²⁸Mg in Elliott's model with spin–orbit coupling: Casimir bounds

²⁸Mg is modelled as four protons and eight neutrons in the sd shell, a finite basis of six oscillator orbitals, outside ¹⁶O. In MeV,
H = −0.02 Q·Q − 0.5 Σl·s,
where Q = Σ √(16π/5) r²Y₂ is Elliott's quadrupole operator within the shell (oscillator length 1), and Σl·s is the spin–orbit coupling. Bound the ground-state energy E.

Bounds are rounded outwards (lower ones down, upper ones up). Gaps come from the printed numbers.

E is at least the sum of the terms' separate minima, which group theory bounds. Q·Q = 4C − 3L(L + 1) ≤ 4C, with the SU(3) Casimir C = λ² + μ² + λμ + 3λ + 3μ. The orbital symmetry is a Young diagram of 12 boxes, with at most four columns (for the four spin–isospin states), the first two holding at least 8. Its greatest C comes from giving its rows to orbitals (n_z, n_x, n_y) in an extreme order, with λ = Σ(n_z − n_x) and μ = Σ(n_x − n_y). For [4 4 2 2],
4·(2,0,0) + 4·(1,1,0) + 2·(1,0,1) + 2·(0,2,0) = (14, 8, 2), so (λ, μ) = (6, 6) and C = 144.
The best eight of the 16 diagrams are:
diagram | quanta | (λ, μ) | C | −0.08 C
[4 4 2 2] | (14, 8, 2) | (6, 6) | 144 | −11.52
[4 4 2 1 1] | 4·(2,0,0) + 4·(1,1,0) + 2·(1,0,1) + (0,2,0) + (0,1,1) = (14, 7, 3) | (7, 4) | 126 | −10.08
[4 3 3 2] | 4·(2,0,0) + 3·(1,1,0) + 3·(1,0,1) + 2·(0,2,0) = (14, 7, 3) | (7, 4) | 126 | −10.08
[4 3 3 1 1] | 4·(2,0,0) + 3·(1,1,0) + 3·(1,0,1) + (0,2,0) + (0,1,1) = (14, 6, 4) | (8, 2) | 114 | −9.12
[4 3 2 2 1] | 4·(2,0,0) + 3·(1,1,0) + 2·(1,0,1) + 2·(0,2,0) + (0,1,1) = (13, 8, 3) | (5, 5) | 105 | −8.4
[4 4 1 1 1 1] | 4·(2,0,0) + 4·(1,1,0) + (1,0,1) + (0,2,0) + (0,1,1) + (0,0,2) = (13, 7, 4) | (6, 3) | 90 | −7.2
[3 3 3 3] | 3·(2,0,0) + 3·(1,1,0) + 3·(1,0,1) + 3·(0,2,0) = (12, 9, 3) | (3, 6) | 90 | −7.2
[4 3 2 1 1 1] | 4·(2,0,0) + 3·(1,1,0) + 2·(1,0,1) + (0,2,0) + (0,1,1) + (0,0,2) = (13, 6, 5) | (7, 1) | 81 | −6.48

Next, l·s is 1 in d5/2, 0 in s1/2 and −3/2 in d3/2. Filling in that order with protons and with neutrons, Σl·s ≤ [4·1] + [6·1 + 2·0] = 10. Together, E ≥ −11.52 − 0.5·10 = −16.52 MeV.

The density-matrix conditions DQG (⟨O†O⟩ ≥ 0 for O quadratic in the nucleon operators) and T1, T2 (⟨O†O + OO†⟩ ≥ 0 for cubic O), averaged over isospin with ⟨T²⟩ ≥ 6, treat the terms together. The caps Q·Q ≤ 576 and Σl·s ≤ 10 can be added to them. Gaps to the best upper bound are shares of the quadrupole energy's cap, 11.52 MeV, and the relaxations' means are uncertified.
method | bound | gap | ⟨Q·Q⟩ | ⟨Σl·s⟩ | time
separate minima | ≥ −16.52 | 36% | – | – | –
DQG | ≥ −20.14 | 67% | 1006.59 | 0.00 | 90 ms
DQG, caps | ≥ −14.74 | 20% | 576.00 | 6.43 | 90 ms
DQG, T1, T2 | ≥ −13.48 | 9.5% | 570.25 | 4.13 | 0.8 s
DQG, T1, T2, caps | ≥ −13.48 | 9.5% | 570.25 | 4.13 | 0.8 s
Hartree–Fock | ≤ −10.99 | – | 463.12 | 3.47 | 0.1 s
diagonalization | ≤ −12.39 | – | 532.15 | 3.50 | 3 s

The DQG optimum exceeds Q·Q's cap by 430.59. Adding one cap alone raises its bound to −14.74 for Q·Q, and the other changes nothing to these digits. With T1 and T2, the caps add nothing to these digits. In the best trial state, the terms fall short of their caps by 0.02·(576 − 532.15) ≈ 0.88 MeV (Q·Q) and 0.5·(10 − 3.50) ≈ 3.25 MeV (Σl·s). In all, −13.48 ≤ E ≤ −12.39 MeV, with the lower bound from the row for DQG, T1 and T2, whose own certificate isn't printed. Since no other term can pass its cap, the ground state has ⟨Q·Q⟩ ≥ (12.39 − 0.5·10)/0.02 ≥ 369.